32 electrons with spin and two valleys in a two-dimensional parabolic dot

N = 32 electrons with spin and two valleys have H = Σ½(pᵢ² + rᵢ²) + ΣV(rᵢⱼ) on ℝ², in oscillator units, with V = 10/r for each of 496 pair distances r. E is the ground-state energy.

Bounds are rounded outwards (lower ones down, upper ones up), and the constants in the Onsager bound in the safe direction. Gaps come from the printed numbers.

Filling shells gives 4 × 1 + 8 × 2 + 12 × 3 + 8 × 4 = 88 for V = 0, of which 87 is internal. Keeping fractions x of the internal kinetic energy and y of the trap leaves 87√(xy).

Tangent: convexity in r² gives 1/r ≥ 3/(2 × 6.9) − r²/(2 × 6.9³). Over 496 pairs that uses 32 × 10/6.9³ = 0.97410 of the trap, so E ≥ 1 + 87√0.02590 + 7440/6.9, at least 1093.26.

Pairs: give them 0.9 of the kinetic energy and 0.99 of the trap, as 1.8p²/32 + 0.99r²/64 + 10/r each. Its levels are certified to be at least 2.2367 if even and 2.2379 if odd, and the Young diagram [4⁸] allows the most even pairs, (496 − 64)/2 = 216. So E ≥ 1 + 87√(0.1 × 0.01) + 216 × 2.2367 + 280 × 2.2379 ≥ 1113.49. Giving them everything, as Hall and Post do, yields 1115.90, which is better.

Onsager: centre a countercharge 32 on the centre of mass, ρ = 0, with surface density ∝ √(9.15² − ρ²). In the plane its potential is at least 24π(1 − ρ²/167.445)/9.15, and its self-energy is 307.2π/9.15. Spreading each electron on a sphere of radius 9.15/√96 costs at most √96/9.15. As field energy is positive, ΣV + 0.9842328 × ½Σρᵢ² ≥ 10 × (158.21266 − 34.26609) up to rounding, so E ≥ 1 + 87√0.0157672 + 1239.46570, at least 1251.39.

From above, average the C(16, 8) determinants of least quanta at internal frequency Ω. By relative quanta q, with 1/r in units of √(πΩ/2):
q | pairs | ⟨1/r⟩ | product
0 | 1441/16 | 1 | 90.0625
1 | 1305/8 | 1/2 | 81.5625
2 | 1359/16 | 1/2 | 42.4688
3 | 391/4 | 3/8 | 36.6563
4 | 543/16 | 3/8 | 12.7266
5 | 185/8 | 5/16 | 7.2266
6 | 49/16 | 5/16 | 0.9570
The sum is 271.6603, so the energy is 1 + 43.5(Ω + 1/Ω) + 3404.7569√Ω, and Ω = 0.09 gives E ≤ 1509.68.

Relative to the shift 1509.68 − 88, the gaps are 29% for the tangent, 28% for pairs and 18% for Onsager, so 1251.39 ≤ E ≤ 1509.68.

For other N:
N | free | tangent point | tangent bound | radius | Onsager | Ω | upper
16 | 32 | 5.45 | 334.61 | 7.25 | 350.50 | 0.1 | 462.58
31 | 84 | 6.8 | 1036.58 | 9.05 | 1181.87 | 0.09 | 1430.38
33 | 92 | 6.95 | 1152.42 | 9.25 | 1322.45 | 0.09 | 1590.72
64 | 244 | 8.65 | 3522.60 | 11.5 | 4287.53 | 0.07 | 4877.51